Consistent marginals for the XZ chain with second-neighbour bonds

Each site n ∈ ℤ has a spin ½, with Pauli matrices Xₙ, Yₙ, Zₙ, and

H = Σₙ [−XₙXₙ₊₁ − 1.5 ZₙZₙ₊₁ + 0.25 (XₙXₙ₊₂ + ZₙZₙ₊₂)].

Bound the ground-state energy per site, e, by requiring a cluster's density matrix to look translation invariant.

Gaps and percentages come from the printed, rounded numbers.

On sites 1…4, sharing each term equally among its copies gives

K = −(1/3) (X₁X₂ + X₂X₃ + X₃X₄) − (1/2) (Z₁Z₂ + Z₂Z₃ + Z₃Z₄) + (1/8) (X₁X₃ + X₂X₄ + Z₁Z₃ + Z₂Z₄),

whose translates add up to H. The sectors of K begin at −1.7215 for even parity of the number of steps down from all spins up and −0.984 for odd. The lowest is a root of 144λ⁴ − 556λ² − 208λ + 25. So e ≥ −1.722 (bounds are verified and rounded outwards). Averaged over translations, the true state has the same reduced density matrix (marginal) on sites 1, 2, 3 and on 2, 3, 4, and minimizing ⟨K⟩ under that condition raises the bound to −1.571. To see what matters, each row below requires one more operator to have the same mean on all its copies in the cluster. Each was picked for its gain and simplicity, from up to 13 tried at that step.

operator | copies' means in the previous optimal density matrix | e ≥ | part of the full gain so far
XₙXₙ₊₁ | 0.92, 0.13, 0.92 | −1.571 | 100%

The multipliers of these conditions add terms that cancel between translates. Rounded, they give the certificate

K′ = −0.25 X₁X₂ − 0.5 X₂X₃ − 0.25 X₃X₄ − 0.375 Z₁Z₂ − 0.75 Z₂Z₃ − 0.375 Z₃Z₄ + 0.125 X₁X₃ + 0.125 X₂X₄ + 0.125 Z₁Z₃ + 0.125 Z₂Z₄.

The sectors of K′ begin at (1 − √53)/4 ≈ −1.57003 for even parity and −1.291 for odd. So e ≥ −1.571.

On sites 1…5, equal shares give −1.5576, and equal marginals on 1…4 and on 2…5 give −1.5040.

operator | copies' means in the previous optimal density matrix | e ≥ | part of the full gain so far
ZₙZₙ₊₁ | 0.92, 0.68, 0.68, 0.92 | −1.5117 | 86%
XₙXₙ₊₁ | 0.55, 0.45, 0.45, 0.55 | −1.5043 | 99%

Rounded, the multipliers of these conditions give

K″ = −0.2 X₁X₂ − 0.3 X₂X₃ − 0.3 X₃X₄ − 0.2 X₄X₅ − 0.2 Z₁Z₂ − 0.55 Z₂Z₃ − 0.55 Z₃Z₄ − 0.2 Z₄Z₅ + 0.1 X₁X₃ + 0.05 X₂X₄ + 0.1 X₃X₅ + 0.1 Z₁Z₃ + 0.05 Z₂Z₄ + 0.1 Z₃Z₅.

The sectors of K″ begin at −1.5059 for even parity and −1.5059 for odd. So e ≥ −1.5059. The last row's −1.5043 uses the multipliers before rounding, and the full −1.5040 uses all the conditions, in separate certificates.

Matrix-product states of bond dimension χ give e ≤ −1.453 (χ = 2) and −1.461 (χ = 4 to 32). The best product state found has −1.250, so the correlation energy is about 0.211. The table's three lower bounds impose no condition, equal means for the terms of H, and equal marginals. The gap from the third to −1.461 is given relative to the correlation energy.

cluster | states | no condition | terms of H | marginals | gap | time
1, 2, 3 | 8 | −1.571 | −1.571 | −1.571 | 52% | 0.02 s
1…4 | 16 | −1.722 | −1.571 | −1.571 | 52% | 0.03 s
1…5 | 32 | −1.5576 | −1.5043 | −1.5040 | 20% | 0.04 s
1…6 | 64 | −1.601 | −1.50401 | −1.504 | 20% | 0.06 s
1…7 | 128 | −1.534 | −1.483 | −1.483 | 10% | 0.6 s

Hence −1.483 ≤ e ≤ −1.461. The lower bound comes from the marginals on sites 1…7, by a separate certificate that is not printed. On sites 1…7, operators outside H add nothing to the digits of −1.483.

uncertified mean | optimum on 4 spins | on 7 | trial state
XₙXₙ₊₁ | 0.549 | 0.462 | 0.414
ZₙZₙ₊₁ | 0.824 | 0.807 | 0.827
XₙXₙ₊₂ | 0.213 | 0.137 | 0.109
ZₙZₙ₊₂ | 0.650 | 0.620 | 0.662

The optimum has entropy under 0.01 bits on sites 1…4 but 1.00 on 1, 2, 3, a drop that no translation-invariant state can have. On 1…7 the drop is 0.29 bits.

With coefficient g on O = ZₙZₙ₊₂, equal marginals within sites 1…6 and freshly optimized trial states with χ ≤ 16 give:

g | e ≥ | e ≤ | product state | gap | ⟨O⟩ at the optimum | in the trial state
0.125 | −1.588 | −1.551 | −1.375 | 21% | 0.710 | 0.760
0.25 | −1.504 | −1.461 | −1.250 | 20% | 0.617 | 0.662
0.375 | −1.435 | −1.387 | −1.125 | 18% | 0.498 | 0.512
0.5 | −1.381 | −1.335 | −1.000 | 14% | 0.361 | 0.334
0.75 | −1.325 | −1.285 | −0.910 | 11% | 0.095 | 0.070